Exact dimer ground states of the spin-2 bond-alternating diamond chain

Each cell n ∈ ℤ has spins aₙ, bₙ and cₙ of length 2 (ħ = 1), in that order. With Tₙ = aₙ + bₙ,

H = D + λV, D = Σₙ 0.5 Tₙ², V = Σₙ [cₙ·Tₙ₊₁ + 2 cₙ·Tₙ].

Singlets on these dimers have energy 0. Bracket the range −λ₋ ≤ λ ≤ λ₊ in which no state is lower.

Bounds are rounded outwards (lower ones down, upper ones up), but values after ≈ are rounded to the nearest. Percentages come from the printed bounds.

If C is a spin, or a sum of spins, outside a dimer of total spin T, and has length at most ℓ, then −r T²/2 ≤ C·T ≤ ℓ T²/2, with r = 1 for ℓ = ½ and ℓ + 1 otherwise, the triplet being the worst case. H ≥ 0 as long as each dimer's term in D pays for its terms in λV.

For λ > 0, the terms of V, grouped by dimer, obey (cₙ₋₁ + cₙ)·Tₙ + cₙ·Tₙ ≥ −(5 + 3) Tₙ²/2, so λ₊ ≥ 1/8. H is also the sum of the translates of

0.5 T₂² + λ[c₁·T₂ + 2 c₂·T₂],

which on c₁…c₂ first turns negative at |λ| = 0.3333 for total spin 0, 0.1954 for 1, 0.1573 for 2 and 0.1305 for 3 (and no sooner for any other), so λ₊ ≥ 0.13.

Any state with ⟨λV⟩ < 0 wins once |λ| > ⟨D⟩/|⟨V⟩|. Trial states that gained little or nothing are left out. As a product state that repeats every two cells, couple a₁ with b₁ to a singlet, so that ⟨a₁·b₁⟩ = −6; likewise c₁ with a₂; likewise b₂ with c₂. Per cell this has ⟨D⟩ = 3 and ⟨V⟩ = −9, so λ₊ ≤ 1/3. The best state of a finite run, with singlets and unpolarized lone spins elsewhere, gives λ₊ ≤ 1/6 on a₁b₁c₁ (total spin 1) and 0.1306 on c₁…c₂ (3). Sharing each term among its copies in a cluster, equally or optimally, gives these lower bounds on λ₊:

best cluster tried of each length | equal shares | optimized | short of 0.1306 by | time
c₁…c₂ | 0.1305 | 0.1305 | 0.077% | 0.05 s

So 0.1305 ≤ λ₊ ≤ 0.1306. The lower bound comes from the row c₁…c₂, and the upper from the finite run c₁…c₂, by separate certificates that are not printed.

For λ < 0, the terms of −V, grouped by dimer, obey −(cₙ₋₁ + cₙ)·Tₙ − cₙ·Tₙ ≥ −(4 + 2) Tₙ²/2, so λ₋ ≥ 1/6.

As a product state that repeats every cell, point a₁, b₁, c₁ up. Per cell this has ⟨D⟩ = 10 and ⟨V⟩ = 24, so λ₋ ≤ 5/12 ≈ 0.4167. Finite runs give λ₋ ≤ 1/4 on a₁b₁c₁ (total spin 3) and 1/6 on c₁…c₂ (5). So λ₋ = 1/6 exactly. The upper bound comes from the finite run c₁…c₂, by a separate certificate that is not printed.